Bounds on the magnetization curve of the mixed-spin (1/2, 1) Heisenberg antiferromagnet on the bilayer prismatic pentagonal lattice, J = (2/3, 1, 1/2, 1, 1)

Spins 1/2 (A sites) and 1 (B sites) sit on the infinite bilayer prismatic pentagonal lattice. Its 2D cell has six sites (A1, A2, B1 to B4), and B3(−1,0) is B3 shifted by (−1,0) cells. Each cell's 13 bonds form five symmetry classes:
class 1, J₁ = 2/3: B1–B3, B1–B3(−1,0), B2–B4, B2–B4(−1,0) (in a layer, making chains)
class 2, J₂ = 1: A1–B2, A1–B4(0,−1), A2–B1, A2–B3(0,−1) (in a layer, making three-site paths)
class 3, J₃ = 1/2: A1–A1(1,0), A2–A2(1,0) (in a layer, making chains)
class 4, J₄ = 1: B1–B2, B3–B4 (rungs, making dimers)
class 5, J₅ = 1: A1–A2 (rungs, making dimers)
H = Σ J Sᵢ·Sⱼ − h Σ Sᶻᵢ counts each bond once, with ħ = 1. Bound the ground-state energy per site e at every h ≥ 0, and the field h* at which all spins become polarized.

Decimal bounds and ranges are rounded outwards (lower ends down, upper ends up). Gaps and the trial energy's size come from the rounded bounds.

Let c₁, c₂, c₃, c₄, c₅ be the mean of ⟨S·S⟩ over each class, and m that of ⟨Sᶻ⟩, which by site letter is m = (1/3)m(A) + (2/3)m(B). Then e = (4/9)c₁ + (2/3)c₂ + (1/6)c₃ + (1/3)c₄ + (1/6)c₅ − hm. A piece with total spin T has Tᶻ ≤ T, so any rising line under its levels, plotted against T, is an operator inequality in Tᶻ. Averaged over the piece's symmetry copies, it holds for these means in any state. S₁, S₂, … are a piece's spins as listed, and a sum of spins shares its letter with its quantum number.

The bond B1–B3 has levels −2, −1, 1 at T = 0, 1, 2, so c₁ ≥ max[−2, 2m(B) − 2, 4m(B) − 3].
The bond A1–B2 has levels −1, 1/2 at T = 1/2, 3/2, so c₂ ≥ max[−1, (3/2)m(A) + (3/2)m(B) − 7/4].
The bond A1–A1(1,0) has levels −3/4, 1/4 at T = 0, 1, so c₃ ≥ max[−3/4, 2m(A) − 3/4].
The bond B1–B2 likewise gives c₄ ≥ max[−2, 2m(B) − 2, 4m(B) − 3].
The bond A1–A2 likewise gives c₅ ≥ max[−3/4, 2m(A) − 3/4].
(a) On the square {B1, B4, B2, B3} (opposite corners first), K = S₁+S₂, L = S₃+S₄ and T = K+L give K·L = (1/2)T(T+1) − (1/2)L(L+1) − (1/2)K(K+1). Its lowest level for each T is −6, −5, −3, 0, 4 at T = 0, 1, 2, 3, 4, and Tᶻ averages to 4m(B). So
  2c₁ + 2c₄ ≥ max[−6, 4m(B) − 6, 8m(B) − 7, 12m(B) − 9, 16m(B) − 12].
(b) On the two-arm star {A1, B2, B4(0,−1)}, K = S₂+S₃ and T = S₁+K give S₁·K = (1/2)T(T+1) − (1/2)K(K+1) − 3/8. Its lowest level for each T is −1, −3/2, 1 at T = 1/2, 3/2, 5/2, and Tᶻ averages to m(A) + 2m(B). So
  2c₂ ≥ max[−3/2, (5/2)m(A) + 5m(B) − 21/4].
(c) On the four-arm star {A1, A2, A1(1,0), B2, B4(0,−1)}, K = S₂+S₃+S₄+S₅ and T = S₁+K give S₁·K = (1/2)T(T+1) − (1/2)K(K+1) − 3/8. Its lowest level for each T is −1, −3/2, −2, 3/2 at T = 1/2, 3/2, 5/2, 7/2, and Tᶻ averages to 3m(A) + 2m(B). So
  2c₂ + c₃ + c₅ ≥ max[−2, (21/2)m(A) + 7m(B) − 43/4].
(d) On the four-arm star {B1, A2, B2, B3, B3(−1,0)}, K = S₂+S₃+S₄+S₅ and T = S₁+K give S₁·K = (1/2)T(T+1) − (1/2)K(K+1) − 1. Its lowest level for each T is −5/2, −7/2, −9/2, −1, 7/2 at T = 1/2, 3/2, 5/2, 7/2, 9/2, and Tᶻ averages to m(A) + 4m(B). So
  2c₁ + c₂ + c₄ ≥ max[−9/2, (7/2)m(A) + 14m(B) − 53/4, (9/2)m(A) + 18m(B) − 67/4].

Minimizing e under these, with c₁ ≤ 1, c₂ ≤ 1/2, c₃ ≤ 1/4, c₄ ≤ 1, c₅ ≤ 1/4, |m(A)| ≤ 1/2 and |m(B)| ≤ 1, gives a broken line:
h | optimal c₁, c₂, c₃, c₄, c₅ | optimal m(A), m(B) | e ≥
0 to 1/3 | −7/8, −3/4, −1/4, −2, −1/4 | 1/4, 0 | −59/36 − (1/12)h
1/3 to 2/3 | −1, −3/4, −1/4, −7/4, −1/4 | 1/4, 1/8 | −29/18 − (1/6)h
2/3 to 4/3 | −5/4, −3/4, −1/4, −5/4, −1/4 | 1/4, 1/4 | −14/9 − (1/4)h
4/3 to 2 | −17/12, −3/4, −1/4, −11/12, −1/4 | 1/4, 7/24 | −41/27 − (5/18)h
2 to 8/3 | −17/12, −3/4, 0, −11/12, 0 | 3/8, 7/24 | −155/108 − (23/72)h
8/3 to 116/33 | −7/6, −3/4, −1/4, −2/3, −1/4 | 1/4, 5/12 | −143/108 − (13/36)h
116/33 to 5 | −1, −19/28, −9/28, −1/2, −9/28 | 3/14, 1/2 | −295/252 − (17/42)h
5 to 31/6 | −1, −1/4, 1/4, −1/2, 1/4 | 1/2, 1/2 | −25/36 − (1/2)h
31/6 to 37/6 | 0, 1/8, 1/4, 0, 1/4 | 1/2, 3/4 | 1/6 − (2/3)h
above 37/6 | 1, 1/2, 1/4, 1, 1/4 | 1/2, 1 | 43/36 − (5/6)h
As e is concave in h, and its slope is at least −5/6, only the corners need proof, each by a positive combination of the inequalities. For example:
  h = 0: e = (1/9)c₄ + (1/9)c₂ + (1/6)(2c₂ + c₃ + c₅) + (2/9)(2c₁ + c₂ + c₄) ≥ −2/9 − 1/12 − 1/3 − 1 = −59/36
  h = 8/3: e = (1/9)(c₁ − 2m(B)) + (2/27)(2c₂ − 3m(A) − 3m(B)) + (1/6)(c₃ − 2m(A)) + (1/6)(c₅ − 2m(A)) + (1/3)(c₁ + c₄ − 4m(B)) + (14/27)c₂ ≥ −2/9 − 7/27 − 1/8 − 1/8 − 7/6 − 7/18 = −247/108
  h = 37/6: e = (7/18)(−m(A)) + (4/9)(c₁ − 4m(B)) + (1/3)(2c₂ − 3m(A) − 3m(B)) + (1/6)(c₃ − 2m(A)) + (1/3)(c₄ − 4m(B)) + (1/6)(c₅ − 2m(A)) ≥ −7/36 − 4/3 − 7/6 − 1/8 − 1 − 1/8 = −71/18

Trial states give upper bounds. In the cone state the spins have azimuth 0° at A1, 180° at A2, 0° at B1, 180° at B2, 180° at B3, 0° at B4, advancing by 0° and 180° per cell along the axes, and one polar angle θ. So e ≤ −(10/9) sin²θ + (43/36) cos²θ − (5/6)h cos θ, which is least at cos θ = (15/83)h, up to 1.
State 1 has all spins up: c₁ = 1, c₂ = 1/2, c₃ = 1/4, c₄ = 1, c₅ = 1/4 and m = 5/6, so e ≤ 43/36 − (5/6)h.

The pieces are added one at a time below. Gaps are relative to 1.111, the size of the trial energy at h = 0. The last column is what the inequalities allow once e is at most the trial energy, before that is rounded.
h | e ≥ from bonds | with (a) | with (b) | with (c) | with (d) | e ≤ | gap | m over its saturated value
0 | −2.473 | −2.139 | −1.973 | −1.806 | −1.639 | −1.111 (cone) | 48% | ≤ 0.50
1 | −2.473 | −2.139 | −1.973 | −1.889 | −1.806 | −1.186 (cone) | 56% | ≤ 0.61
2 | −2.473 | −2.250 | −2.084 | −2.084 | −2.075 | −1.412 (cone) | 60% | ≤ 0.71
3 | −2.695 | −2.528 | −2.417 | −2.408 | −2.408 | −1.788 (cone) | 56% | 0.05 to 0.82
4 | −3.028 | −2.862 | −2.806 | −2.790 | −2.790 | −2.315 (cone) | 43% | 0.21 to 0.91
5 | −3.362 | −3.195 | −3.195 | −3.195 | −3.195 | −2.993 (cone) | 18% | 0.36 to 0.98
6 | −3.862 | −3.834 | −3.834 | −3.834 | −3.834 | −3.805 (state 1) | 2.6% | 0.76 to 1.00

Above h = 37/6 the lower bound equals the polarized state's energy, so h* ≤ 37/6. The cone is lower than that state up to h = 83/15. Small tilts εu, with u = 3, −3, 4, −4, −4, 4 on A1, A2, B1, B2, B3, B4 and reversed with each step along the second axis, do better. As Σ(uᵢ − uⱼ)² is 256, 196, 0, 128 and 36 by class, they change a cell's energy by ε²/2 times hΣSᵢuᵢ² − ΣJSᵢSⱼ(uᵢ − uⱼ)² = 73h − 1217/3, which is negative for h < 1217/219. So 5.557 ≤ h* ≤ 6.167.